Weighted cluster bounds for the attractive Hubbard model on a two-dimensional net with four-rings, 8-rings and four sites per cell at n = 1/2

Spin-½ electrons move on an infinite two-dimensional lattice with sites A, B, C and D in each cell. Each cell's bonds, with the far end's cell offset in brackets, are of four types:
  α: A–B, A–B(0,1)
  β: B–C
  γ: B–D, B–D(0,1)
  δ: C–D(1,0)
Coordination numbers are 2 for A and C, 5 for B, and 3 for D.

  H = −Σ_bonds t T_ij + Σ_sites U d_i,

with T_ij = Σ_σ (c†_iσ c_jσ + h.c.), n_i = n_i↑ + n_i↓ and d_i = n_i↑ n_i↓. Here t = 1 and U = −2. There are n = 1/2 electrons per site, or 2 per cell, and e is the ground-state energy per site. How well do clusters of 2 to 7 sites, and stars, bound e from below?

Bounds are rounded outwards (lower ones down, upper ones up), and levels are rounded down unless marked “about”. Unless stated otherwise, gaps and percentages come from the printed numbers.

Single bonds. Sharing each site's terms equally among its bonds writes H − μ Σ n_i, with μ = −3.7, as a sum of two-site operators h.
  α, 2 per cell (1 = A, 2 = B): h = −T_12 − d_1 − 0.4 d_2 + 1.85 n_1 + 0.74 n_2. With N = 0 to 4 electrons the lowest levels are 0, 0.1513, −0.0009, 2.1529 and 3.78.
  β, 1 per cell (1 = B, 2 = C): h = −T_12 − 0.4 d_1 − d_2 + 0.74 n_1 + 1.85 n_2. The levels are 0, 0.1513, −0.0009, 2.1529 and 3.78.
  γ, 2 per cell (1 = B, 2 = D): h = −T_12 − 0.4 d_1 − (2/3) d_2 + 0.74 n_1 + (37/30) n_2. The levels are 0, −0.0434, −0.3523, 1.4202 and 2.88.
  δ, 1 per cell (1 = C, 2 = D): h = −T_12 − d_1 − (2/3) d_2 + 1.85 n_1 + (37/30) n_2. The levels are 0, 0.4952, 0.5511, 2.7816 and 4.5.
A cell has ⟨Σ n_i⟩ = 2, so e ≥ [2 × (−0.0009) − 0.0009 + 2 × (−0.3523) + 0 − 3.7 × 2]/4 ≥ −2.0269.

Stars. Give each site its own terms, with μ = −1.5, and half of each of its bonds. Its neighbours then enter through a single orbital 2, with hopping ½√(Σt²).
  A: Σt² = 2 × 1², so h = −√0.5 T_12 − 2 d_1 + 1.5 n_1, with lowest level −0.6486 at N = 2.
  B: Σt² = 5 × 1², so h = −√1.25 T_12 − 2 d_1 + 1.5 n_1, with lowest level −1.3735 at N = 2.
  C: Σt² = 2 × 1², so h = −√0.5 T_12 − 2 d_1 + 1.5 n_1, with lowest level −0.6486 at N = 2.
  D: Σt² = 3 × 1², so h = −√0.75 T_12 − 2 d_1 + 1.5 n_1, with lowest level −0.9174 at N = 2.
So e ≥ [−0.6486 − 1.3735 − 0.6486 − 0.9174 − 1.5 × 2]/4 ≥ −1.6471.

Upper bounds come from trial states. Uncorrelated sites, filled at random so as to minimize just the on-site terms, have energy −0.5. A Hartree–Fock state with no appreciable local spins and about equal densities on equivalent sites gives e ≤ −1.3018. Separate strips holding 11/12 of the bonds, in matrix-product states of bond dimension 120, give e ≤ −1.2965. A gap is the distance from a lower bound to −1.3018, relative to the energy −0.5 + 1.3018 = 0.8018 gained over the uncorrelated sites.

Anderson's clusters. Averaging a ground state over the lattice's symmetries keeps its energy and gives equivalent terms equal means. So if a cluster operator h has the same total coefficient, for each type of term, as one cell of H − μ Σ n_i, then 4e − 2μ = ⟨h⟩, which is at least the lowest level λ of h over all sectors of particle number and Sᶻ. Each bound has its own best μ, and a cluster's means refer to a mixture of the lowest states of h with the right density. Several clusters (I, II, …) may share h, and then their λ add. In equal sharing, each of them counts once for every symmetric copy that it has per cell. The table gives the lower bound on e when each total is shared equally, and when the shares are optimized. Sites are named by position, so B10 is site B of cell (1,0).
row | sites | shape | bonds | largest sector | equal weights | optimized | gap | seconds
(a) | A00 B00 D01; B00 C00 D10 | path; path | 1α 1γ; 1β 1δ | 9 | −1.9430 | −1.8507 | 68% | 0.1
(b) | A00 B00 C00 D01; C01 A10 B10 D11 | star; path | 1α 1β 1γ; 1α 1γ 1δ | 36 | −1.8613 | −1.8290 | 66% | 0.2
(c) | B01 C01 B10 D11; A00 B00 B01 D01 | path; 4-ring | 1β 1γ 1δ; 2α 2γ | 36 | −1.7076 | −1.6694 | 46% | 0.2
(d) | C01 A10 B10 C10 D11 | tree | 1α 1β 1γ 1δ | 100 | −1.7620 | −1.7575 | 57% | 0.1
(e) | B01 C01 A10 B10 D11 | path | 1α 1β 1γ 1δ | 100 | −1.8739 | −1.7576 | 57% | 0.1
(f) | C01 A10 B10 C10 B11 D11 | 4-ring, two dangling sites | 2α 1β 2γ 1δ | 400 | −1.5300 | −1.4898 | 23% | 0.4
(g) | B01 C01 A10 B10 B11 D11 | 4-ring, two dangling sites | 2α 1β 2γ 1δ | 400 | −1.5855 | −1.5504 | 31% | 0.3
(h) | C01 A10 B10 C10 B11 C11 D11 | 4-ring, three dangling sites | 2α 2β 2γ 1δ | 1225 | −1.4786 | −1.4750 | 22% | 0.7
(i) | C01 A10 B10 C10 B11 D11 D20 | 4-ring, three dangling sites | 2α 1β 2γ 2δ | 1225 | −1.6334 | −1.4789 | 22% | 1
With equal weights (d), (e) and (i) each lose to some smaller cluster.

Number the sites as listed, from 1. Row (a) has bonds α 12, γ 23 in I and β 12, δ 23 in II. Its optimized weights, at μ = −3.7, round to
  h on I = −2 T_12 − 2 T_23 − 2 d_1 − 2.16 d_2 − 1.37 d_3 + 3.7 n_1 + 3.31 n_2 + 2.82 n_3.
  h on II = −T_12 − T_23 + 0.16 d_1 − 2 d_2 − 0.63 d_3 + 0.39 n_1 + 3.7 n_2 + 0.88 n_3.
With 0, 1, 2, … electrons the lowest levels are about 0.000, 0.42, −0.002, 2.86, 4.88, 9.93, 14.13 on I; 0.000, −0.00005, −0.001, 0.54, 0.98, 4.86, 7.47 on II. The proved minima give e ≥ [−0.0020 − 0.0011 − 3.7 × 2]/4 ≥ −1.8508. A separate certificate, not shown, has less rounded coefficients, and its own minima over all particle numbers give −1.8507.

Row (c) has bonds β 12, γ 34, δ 24 in I and α 12 13, γ 24 34 in II. Its optimized weights, at μ = −1.97, round to
  h on I = −T_12 − 1.06 T_34 − T_24 − 0.11 d_1 − 0.13 d_3 − 2 d_2 − 1.56 d_4 + 0.47 n_1 + 0.53 n_3 + 1.97 n_2 + 1.9 n_4.
  h on II = −2(T_12 + T_13)/2 − 0.94(T_24 + T_34)/2 − 2 d_1 − 1.76(d_2 + d_3)/2 − 0.44 d_4 + 1.97 n_1 + 0.97(n_2 + n_3)/2 + 0.07 n_4.
The levels are about 0.00, −0.34, −0.923, −0.885, −0.925, 0.44, 1.58, 4.05, 5.94 on I; 0.00, −0.77, −1.814, −1.59, −1.811, −1.58, −1.67, 0.49, 1.82 on II. The proved minima give e ≥ [−0.9253 − 1.8141 − 1.97 × 2]/4 ≥ −1.6699. A separate certificate with less rounded coefficients gives −1.6694.

Row (f) has bonds α 23 25, β 34, γ 36 56, δ 16. Its optimized weights, at μ = −1.85, round to
  h = −1.18 T_23 − 0.82 T_25 − T_34 − 1.31 T_36 − 0.69 T_56 − T_16 − 2 d_2 − 2.41 d_3 + 0.41 d_5 − 0.46 d_1 − 1.54 d_4 − 2 d_6 + 1.85 n_2 + 1.91 n_3 − 0.06 n_5 + 0.59 n_1 + 1.26 n_4 + 1.85 n_6.
The levels are about 0.00, −0.99, −2.257, −2.257, −2.263, −2.260, −2.241, −1.19, −0.49, 0.95, 1.89, 4.65, 6.80. The proved minimum gives e ≥ [−2.2635 − 1.85 × 2]/4 ≥ −1.4909. A separate certificate with less rounded coefficients gives −1.4898.

Row (h) has bonds α 23 25, β 34 56, γ 37 57, δ 17. In its certificate, at μ = −1.9, h is the sum over rows of the coefficient times the average of the operators.
operators | equal share | mean at equal shares (uncertified) | optimized coefficient, rounded
d_i on C, total −2:
  d_1 | 1/3 | 0.32 | −0.55
  d_4, d_6 | 2/3 | 0.05 | −1.45
n_i on C, total 1.9:
  n_1 | 1/3 | 0.85 | 0.63
  n_4, n_6 | 2/3 | 0.19 | 1.27
The terms that leave no choice add −2(T_23 + T_25)/2 − (T_34 + T_56)/2 − 2(T_37 + T_57)/2 − T_17 − 2 d_2 − 2(d_3 + d_5)/2 − 2 d_7 + 1.9 n_2 + 1.9(n_3 + n_5)/2 + 1.9 n_7.
The levels are about 0.00, −0.88, −2.103, −1.95, −2.099, −1.92, −2.054, −1.57, −1.38, −0.53, 0.01, 1.55, 2.50, 5.08, 7.20. The proved minimum gives e ≥ [−2.1028 − 1.9 × 2]/4 = −1.4757. A separate certificate with less rounded coefficients gives −1.4750. Equal weights let ⟨n_1⟩ exceed ⟨n_4⟩ by 0.66, and the optimum brings both to about 0.39.

Reweighting (h) gains 0.0036, or 2.0% of its gap at equal weights. By the unrounded bounds of separate runs, reweighting only d_i gives over 99% of that gain and only n_i gives 98%.

The gap 0.1732 of (h) splits among the terms of H by the difference of their uncertified means:
term | coefficient per site | mean in the bound | in the best trial state | part of the gap
T_ij on α bonds | −0.5 | 0.7525 | 0.6994 | 0.0266
T_ij on β bonds | −0.25 | 0.8530 | 1.0154 | −0.0406
T_ij on γ bonds | −0.5 | 0.9316 | 0.8101 | 0.0608
T_ij on δ bonds | −0.25 | 0.7389 | 0.4644 | 0.0686
d_i on A | −0.5 | 0.0412 | 0.0137 | 0.0138
d_i on B | −0.5 | 0.2083 | 0.2763 | −0.0340
d_i on C | −0.5 | 0.1135 | 0.0267 | 0.0434
d_i on D | −0.5 | 0.1067 | 0.0376 | 0.0346

Result: −1.4750 ≤ e ≤ −1.3018, a gap of 22%. The lower bound comes from the separate certificate for row (h).